Replacing the long-range repulsion in an acyclic C₁₂H₁₄ non-Kekulé diradical by a short-range lower bound

The molecule is C₁₂H₁₄, with the SMILES [CH2]C([CH2])=C(C=C)C=CC(=C)C=C. Its 12 carbons, numbered in that order, have one π orbital each, and the 11 bonds are 1–2–3, 4–5–6, 7–8–9–10, 11–12, 2–4, 4–7 and 9–11. The Hamiltonian is H = −t Σ hᵢⱼ + U Σ nᵢ↑nᵢ↓ + Σ Vᵢⱼ(nᵢ − 1)(nⱼ − 1), where hᵢⱼ = Σσ (c†ᵢσ cⱼσ + h.c.) hops along a bond. Here t = 2.4 eV and U = 11.13 eV. The geometry is idealized as flat, with bonds of 1.4 Å and 120° angles; 1–2–4–5, 7–4–5–6, 2–4–7–8, 4–7–8–9, 7–8–9–11 and 8–9–11–12 are trans. The last sum has each pair of atoms once. At r Å apart, Vᵢⱼ is the Mataga–Nishimoto form U/(1 + Ur/14.4) rounded to 0.01 eV, which at the shortest distances gives 5.35 eV at 1.40 Å, 3.87 eV at 2.425 Å and 3.52 eV at 2.80 Å.

E₀ is the lowest energy of this finite Pariser–Parr–Pople model with 12 π electrons. How much of the repulsion can a short-range model keep, while staying below it as an operator?

Bounds are rounded outwards (lower ones down, upper ones up), and the uniform repulsion W is rounded down. Errors come from the printed numbers.

Up to one-body terms the repulsion is ½Σᵢⱼ Vᵢⱼnᵢnⱼ, with Vᵢᵢ = U. Some of its rows are:
atom 1: 11.13, 5.35, 3.87, 3.87, 2.88, 2.62, 3.52, 2.62, 2.27, 2.34, 1.87, 1.65
atom 2: 5.35, 11.13, 5.35, 5.35, 3.87, 3.52, 3.87, 2.88, 2.34, 2.27, 1.95, 1.68
atom 3: 3.87, 5.35, 11.13, 3.87, 3.52, 3.87, 2.88, 2.34, 1.95, 1.87, 1.68, 1.47
atom 4: 3.87, 5.35, 3.87, 11.13, 5.35, 3.87, 5.35, 3.87, 2.88, 2.62, 2.34, 1.95
atom 5: 2.88, 3.87, 3.52, 5.35, 11.13, 5.35, 3.87, 3.52, 2.62, 2.27, 2.27, 1.87
atom 6: 2.62, 3.52, 3.87, 3.87, 5.35, 11.13, 2.88, 2.62, 2.09, 1.87, 1.87, 1.58

Put xᵢ = nᵢ − 1, so that Σxᵢ = 0; all eigenvalues below are on such neutral vectors. If V − W is positive semidefinite on them, dropping ½x·(V − W)x can only lower the energy. This is Onsager's argument, and it leaves the repulsion W and a one-body potential. The simpler model's ground state, tried in the full H, also gives an upper bound. A uniform on-site W can be as large as V's least eigenvalue, 4.574 eV, whose charge pattern is (0.16, −0.44, 0.12, 0.58, −0.32, 0.10, −0.38, 0.28, −0.25, 0.12, 0.11, −0.06). With W = 4.57 eV, the dropped term's mean in H's numerical ground state is spread over V's eigenvectors as follows.

eigenvalue v | ⟨x²⟩ along it | ½(v − 4.57)⟨x²⟩
4.574 | 0.5236 | 0.001
4.759 | 0.5025 | 0.047
5.201 | 0.4562 | 0.144
5.446 | 0.4531 | 0.198
6.139 | 0.3840 | 0.301
6.675 | 0.2597 | 0.273
7.049 | 0.2295 | 0.284
7.947 | 0.1569 | 0.265
10.240 | 0.0951 | 0.270
10.540 | 0.0757 | 0.226
18.270 | 0.0298 | 0.204

A small semidefinite program then chooses, for each of three ranges, a W that is positive semidefinite on neutral vectors and makes that mean nearly least, and V − W ⪰ 0 is checked exactly after rounding. The longest-ranged W is not shown. The table has each entry where some W isn't 0.

atom or pair | V | W on-site | W up to one bond
1 | 11.13 | 6.59 | 6.58
2 | 11.13 | 4.04 | 6.27
3 | 11.13 | 6.19 | 6.38
4 | 11.13 | 4.51 | 6.15
5 | 11.13 | 4.37 | 6.43
6 | 11.13 | 5.96 | 6.93
7 | 11.13 | 4.21 | 6.15
8 | 11.13 | 5.50 | 5.75
9 | 11.13 | 3.27 | 5.98
10 | 11.13 | 6.42 | 6.84
11 | 11.13 | 5.25 | 6.64
12 | 11.13 | 5.42 | 7.60
1–2 | 5.35 | 0 | 0.93
2–3 | 5.35 | 0 | 1.10
2–4 | 5.35 | 0 | 0.83
4–5 | 5.35 | 0 | 0.76
4–7 | 5.35 | 0 | 0.85
5–6 | 5.35 | 0 | 1.24
7–8 | 5.35 | 0 | 0.73
8–9 | 5.35 | 0 | 0.74
9–10 | 5.35 | 0 | 0.78
9–11 | 5.35 | 0 | 0.86
11–12 | 5.35 | 0 | 1.58

Each interacting model's energy is certified by Barta's inequality in Lieb's cone of spin-reflection-positive states, in about 14 s. The best determinant found, with Sᶻ = 1, gives −17.587 eV, which is 2.157 eV above the last row's upper bound. Errors are measured from that bound, as shares of this correlation energy.

W | largest eigenvalue of V − W | dropped term's mean in H's state | Σ⟨nᵢ↑nᵢ↓⟩ in the simpler model | E₀ ≥ | E₀ ≤ | lower bound's error
none (Hartree) | 18.27 | 9.449 | degenerate | −32.915 | – | 611%
uniform on-site | 13.70 | 2.213 | 1.87 | −22.263 | −19.375 | 117%
on-site | 13.25 | 1.620 | 1.77 | −21.566 | −19.498 | 84%
up to one bond | 9.99 | 0.706 | 1.67 | −20.502 | −19.685 | 35%
up to two bonds | 7.97 | 0.455 | 1.64 | −20.226 | −19.715 | 22%
all of V | 0.00 | 0.000 | 1.58 | −19.745 | −19.744 | –

Cutting V off in the fluctuations x, while keeping the one-body potential, isn't safe. Taking U alone or U and the bonds' Vᵢⱼ as W leaves least eigenvalues of −6.56 and −7.81 eV in V − W, and gives energies of about −13.504 and −19.701 eV, both above E₀.